10 repelling beads joined by 9 springs into a tree

Classical beads a to j move in three dimensions. Each of the springs ab, bc, bj, cd, de, ef, eh, fg, hi has the energy r²/2, and each of the 45 pairs of beads adds 1/r, r being their distance. Springs can cross. Enclose the lowest energy E₀.

Bounds are rounded outwards (lower ones down, upper ones up), the best c down, and energies in other dimensions up. Gaps come from the printed bounds.

For any w > 0, 1/r ≥ m(w) − wr²/2 with m = (3/2)w^(1/3), and equality at w = 1/r³. Giving each pair a weight w leaves Σ m(w) plus a quadratic form in the positions, with the matrix Ω = L − L(w), where L is the springs' graph Laplacian and L(w) that of the weights. So Ω ⪰ 0 proves E₀ ≥ Σ m(w).

Equal weights. The degrees are 1, 3, 2, 2, 3, 2, 1, 2, 1, 1, and det(λ − L) = λ(λ − 1)(λ² − 3λ + 1)(λ³ − 6λ² + 8λ − 1)(λ³ − 8λ² + 18λ − 10). Its lowest nonzero root, 0.13919, must cover the eigenvalue 10w of L(w), so w = 0.01391 (rounded down) and E₀ ≥ 16.23.

Paths. There are 9, 10, 9, 7, 6, 4 pairs at graph distances D = 1, 2, 3, 4, 5, 6. Try w = c/D³. By Cauchy–Schwarz a pair's r² is at most D times the sum of r² along a shortest path, so it loads each spring there by c/D², shared equally among such paths. The loads, divided by c, are
de: 1 + 3/4 + 5/9 + 6/16 + 6/25 + 4/36 = 3.0317
cd: 1 + 2/4 + 5/9 + 6/16 + 6/25 + 4/36 = 2.7817
bc: 1 + 3/4 + 3/9 + 4/16 + 6/25 + 4/36 = 2.6844
ef eh: 1 + 3/4 + 4/9 + 3/16 + 3/25 + 2/36 = 2.5575
ab bj: 1 + 2/4 + 1/9 + 1/16 + 2/25 + 2/36 = 1.8092
fg hi: 1 + 1/4 + 2/9 + 2/16 + 1/25 + 2/36 = 1.6928
Loads up to 1 keep Ω ⪰ 0, so c ≈ 0.330. The unrounded c gives m ≈ 1.0364, 0.5182, 0.3455, 0.2591, 0.2073, 0.1727 and E₀ ≥ 21.36. Testing Ω directly allows c = 0.4062, for 22.90.

Free weights. E is convex in the Gram matrix of the beads, so its minimum in 9 dimensions is easy to find, and its unrounded distances give the best w, here rounded down.
pairs | D | r | w | m
ab bj | 1 | 1.211 | 0.563 | 1.2386
bc | 1 | 1.453 | 0.326 | 1.0324
cd | 1 | 1.448 | 0.329 | 1.0355
de | 1 | 1.531 | 0.278 | 0.9790
ef eh | 1 | 1.405 | 0.36 | 1.0671
fg hi | 1 | 1.170 | 0.624 | 1.2818
ac cj | 2 | 2.426 | 0.07 | 0.6182
aj | 2 | 1.827 | 0.163 | 0.8194
bd | 2 | 2.901 | 0.0409 | 0.5168
ce | 2 | 2.979 | 0.0378 | 0.5034
df dh | 2 | 2.614 | 0.056 | 0.5739
eg ei | 2 | 2.575 | 0.0585 | 0.5823
fh | 2 | 2.280 | 0.0843 | 0.6577
ad dj | 3 | 3.807 | 0.0181 | 0.3938
be | 3 | 4.432 | 0.0114 | 0.3376
cf ch | 3 | 3.968 | 0.016 | 0.3780
dg di | 3 | 3.698 | 0.0197 | 0.4051
fi gh | 3 | 3.284 | 0.0282 | 0.4566
ae ej | 4 | 5.306 | 0.00669 | 0.2826
bf bh | 4 | 5.375 | 0.00643 | 0.2789
cg ci | 4 | 4.966 | 0.00816 | 0.3020
gi | 4 | 4.131 | 0.0141 | 0.3624
af ah fj hj | 5 | 6.222 | 0.00415 | 0.2411
bg bi | 5 | 6.316 | 0.00396 | 0.2373
ag ai gj ij | 6 | 7.131 | 0.00275 | 0.2102
Ω has the diagonal 0.165, 1.475, 1.119, 1.165, 1.822, 0.817, 0.238, 0.817, 0.238, 0.165, and exact elimination finds only the positive pivots 0.165, 0.320, 0.343, 0.277, 0.479, 0.430, 0.007, 0.01, 0.0002. So E₀ ≥ 24.241. Weights of 14 digits (0.01 s) give 24.253248, and with the best of 150 descents in 3D,
24.253248 ≤ E₀ ≤ 24.253249.

Relative to the upper bound, the gap is 33% with equal weights, 12% with paths, 5.6% with the best c and under 0.0001% with free weights. The relaxed optimum spans 3 dimensions (numerically), with Σx² = 70.0, 11.1, 1.67 along its principal axes. The best energies found in 1D (27.8234) and in 2D (24.2552) obey the same bound.